Proving Temple's hypothesis for ¹A′ and ³A′ in LiH₂³⁺ (triangle with sides R and 3R/2 at 90°, R = 1.25 bohr)

Two electrons move in the continuum around fixed nuclei: H(1) is a distance R from Li and H(2) is 3R/2 from it, at an angle of 90°, where R = 1.25. In atomic units Ĥ = h₁ + h₂ + 1/r₁₂, with h = −∇²/2 − 1/r_H(1) − 3/r_Li − 1/r_H(2). Energies omit the nuclear repulsion, 3/1.25 + 3/1.875 + 1/2.253 ≈ 4.444. The point group is Cs, with H(1) at (1.07, 0, 0), Li at (−0.10, −0.44, 0) and H(2) at (−0.76, 1.32, 0). In each of the sectors ¹A′ (totally symmetric) and ³A′, the levels are E₀ ≤ E₁ ≤ …, with each multiplet counted once. How much repulsion must a bound on E₁ keep for Temple's inequality to bound E₀?

Bounds are rounded outwards (lower ones and ρ down, upper ones up). Gaps and widths come from the printed numbers, and the gaps are rounded up.

For a normalized ψ of K symmetrized correlated Gaussians, λ = ⟨Ĥ⟩ is an upper bound and r = (Ĥ − λ)ψ is the residual. If λ < ρ ≤ E₁, then (Ĥ − E₀)(Ĥ − ρ) ≥ 0, which gives Temple's E₀ ≥ λ − ‖r‖²/(ρ − λ). Even with half its kinetic energy, h is certified to stay above −11. So with T the electrons' kinetic energy and any s > 0, Ĥ + c ≥ (T + s)/2 for c = 22 + s/2. Dividing the product by Ĥ + c discounts the residual's short wavelengths, and gives the weighted bound E₀ ≥ λ − μ(ρ + c)/(ρ − λ) for a certified μ ≥ 2⟨r|(T + s)⁻¹|r⟩. Both norms are rounded up far enough to cover the rounding of λ.

The states of h below −0.58 are counted by the eigenvalues above 1 of its Birman–Schwinger kernel. Expanding that in 1950 Sturmians, with a bound on the rest, shows that eigenvalue number 31 is at most 0.962, so there are only 30: 20×a′ + 10×a″. Gaussian orbitals |i⟩ approximate those, and 11×a′ + 4×a″ more, marked °, allow for correlation. Bounds on their residuals prove h ≥ Σ eᵢ|i⟩⟨i| − 0.58(1 − P), where P projects on all 45. These are the main ones used below, with their radius about the centre of charge, their mean inverse distance from each kind of centre (which shows where they sit) and their e:

orbital | √⟨r²⟩ | ⟨1/r_H(1)⟩ | ⟨1/r_Li⟩ | ⟨1/r_H(2)⟩ | e
1a′ | 0.715 | 0.83 | 2.98 | 0.54 | −5.849
2a′ | 1.37 | 1.29 | 0.95 | 0.59 | −2.757
3a′ | 1.52 | 0.70 | 0.77 | 0.99 | −2.542
4a′ | 2.0 | 0.53 | 0.85 | 0.41 | −1.986
5a′ | 2.1 | 0.52 | 0.64 | 0.80 | −1.559
7a′ | 2.5 | 0.55 | 0.54 | 0.42 | −1.306
8a′ | 2.9 | 0.47 | 0.46 | 0.36 | −1.232
9a′ | 3.2 | 0.42 | 0.43 | 0.39 | −1.191
30a′° | 1.3 | 1.18 | 1.89 | 0.69 | 1.668

Without repulsion a configuration has its bare energy, the sum of its e. A state with an electron outside P is only known to lie above −5.849 − 0.58 = −6.429, a ceiling on every bound from these orbitals. Bazley's projection restores part of the repulsion: by Cauchy–Schwarz, 1/r₁₂ is at least the operator that is (Q r₁₂ Q)⁻¹ on a set Q of configurations and 0 elsewhere, so that replacement lowers every level. A bound is set either by an eigenvalue of the matrix inside Q or by something left outside. Q starts from the lowest two configurations. Each later step adds the lowest one outside if that holds the bound down, and otherwise the one that gains most at that step. The first few give a certificate: with their bare energies D on a diagonal and a rounded matrix M ≥ Q r₁₂ Q, completing squares in D + M⁻¹ − x leaves as many negative ones as there are eigenvalues below x. That is done with the exact M⁻¹ and shown rounded, without terms under 0.0005, and rounding M and x can leave it a little below the table's row for the same configurations. The conclusions use each table's last row, and not these short certificates. Each table also shows how far below λ the two bounds on E₀ fall with that ρ, rounded up.

¹A′ has 31·32/2 (a′⊗a′) + 14·15/2 (a″⊗a″) = 601 configurations. With K = 256 (55 s), λ = −9.9866225, ‖r‖² = 0.305, s = 5, c = 24.5 and μ = 1.36×10⁻⁶.

added to Q | its bare energy | ρ set by | ρ | ρ − λ | Temple gap | weighted gap
nothing |  | 1a′ 2a′ | −8.606 | 1.3806225 | 0.221 | 0.0000157
(1a′)² | −5.849 − 5.849 = −11.698 | 1a′ 2a′ | −8.606 | 1.3806225 | 0.221 | 0.0000157
1a′ 2a′ | −5.849 − 2.757 = −8.606 | 1a′ 3a′ | −8.391 | 1.5956225 | 0.192 | 0.0000138
1a′ 3a′ | −5.849 − 2.542 = −8.391 | Q's matrix | −7.893 | 2.0936225 | 0.146 | 0.0000108
1a′ 7a′ | −5.849 − 1.306 = −7.155 | Q's matrix | −7.883 | 2.1036225 | 0.145 | 0.0000108
1a′ 8a′ | −5.849 − 1.232 = −7.081 | Q's matrix | −7.875 | 2.1116225 | 0.145 | 0.0000108
1a′ 30a′° | −5.849 + 1.668 = −4.181 | Q's matrix | −7.869 | 2.1176225 | 0.145 | 0.0000107
all 601 |  | Q's matrix | −7.786 | 2.2006225 | 0.139 | 0.0000104

Dropping the repulsion already gives ρ > λ. For the first three, with x = −7.894:

rows of M | rows of M⁻¹, to four decimals | diagonal of D + M⁻¹ − x
0.734  −0.163  0.045 | 1.3989  0.1561  −0.0296 | −2.4051
−0.163  1.441  −0.102 | 0.1561  0.7146  0.0415 | 0.0026
0.045  −0.102  1.587 | −0.0296  0.0415  0.6336 | 0.1366

The quadratic form is about −2.405(v₁ − 0.065v₂ + 0.012v₃)² + 0.137(v₃ + 0.289v₂)² + 0.0013v₂². Outside Q nothing is below 1a′ 4a′ at −7.835, so E₁ ≥ −7.894, against the table's −7.893.

³A′ has 31·30/2 (a′⊗a′) + 14·13/2 (a″⊗a″) = 556 configurations. With K = 256 (55 s), λ = −7.89795, ‖r‖² = 0.412, s = 5, c = 24.5 and μ = 1.21×10⁻⁵.

added to Q | its bare energy | ρ set by | ρ | ρ − λ | Temple gap | weighted gap
nothing |  | 1a′ 3a′ | −8.391 | −0.49305 | no bound | no bound
1a′ 2a′ | −5.849 − 2.757 = −8.606 | Q's matrix | −7.964 | −0.06605 | no bound | no bound
1a′ 3a′ | −5.849 − 2.542 = −8.391 | 1a′ 4a′ | −7.835 | 0.06295 | 6.55 | 0.00321
1a′ 4a′ | −5.849 − 1.986 = −7.835 | Q's matrix | −7.788 | 0.10995 | 3.75 | 0.00184
1a′ 9a′ | −5.849 − 1.191 = −7.040 | Q's matrix | −7.777 | 0.12095 | 3.41 | 0.00168
1a′ 5a′ | −5.849 − 1.559 = −7.408 | Q's matrix | −7.772 | 0.12595 | 3.28 | 0.00161
3a′ 4a′ | −2.542 − 1.986 = −4.528 | Q's matrix | −7.768 | 0.12995 | 3.18 | 0.00156
all 556 |  | Q's matrix | −7.730 | 0.16795 | 2.46 | 0.00121

In this order it takes two configurations to lift ρ above λ. For the first three, with x = −7.789:

rows of M | rows of M⁻¹, to four decimals | diagonal of D + M⁻¹ − x
1.556  −0.084  −0.099 | 0.6466  0.0307  0.0351 | −0.1704
−0.084  1.679  0.080 | 0.0307  0.5983  −0.0255 | −0.0037
−0.099  0.080  1.755 | 0.0351  −0.0255  0.5729 | 0.5269

The quadratic form is about 0.527(v₃ + 0.067v₁ − 0.048v₂)² − 0.173(v₁ − 0.187v₂)² + 0.0012v₂². Outside Q nothing is below 1a′ 5a′ at −7.408, so E₁ ≥ −7.789, against the table's −7.788.

Below, E₀ is enclosed by λ and the smallest gap. Separate Ritz calculations bound E₁ from above. The width of E₀'s enclosure is given relative to the ionization energy (the ion's ground energy, from a separate trial function, less this level's upper bound: −5.847 + 9.986 = 4.139 for ¹A′, −5.847 + 7.897 = 2.050 for ³A′).

sector | leading configurations of E₀ → E₁ (uncertified) | E₀ | width | E₁ | E₁ − E₀
¹A′ | (1a′)² (96%) → 1a′ 2a′ (73%) | [−9.9866329, −9.9866225] | 0.00025% | [−7.786, −7.752] | [2.200, 2.235]
³A′ | 1a′ 2a′ (93%) → 1a′ 3a′ (92%) | [−7.89916, −7.89795] | 0.059% | [−7.73, −7.717] | [0.167, 0.183]

The second Ritz value of ψ's Gaussians, −7.739 in ¹A′ and −7.708 in ³A′, is above E₁ and would be a false ρ. The lowest triplet is ³A′, as the same methods give ³A″ ≥ −7.351.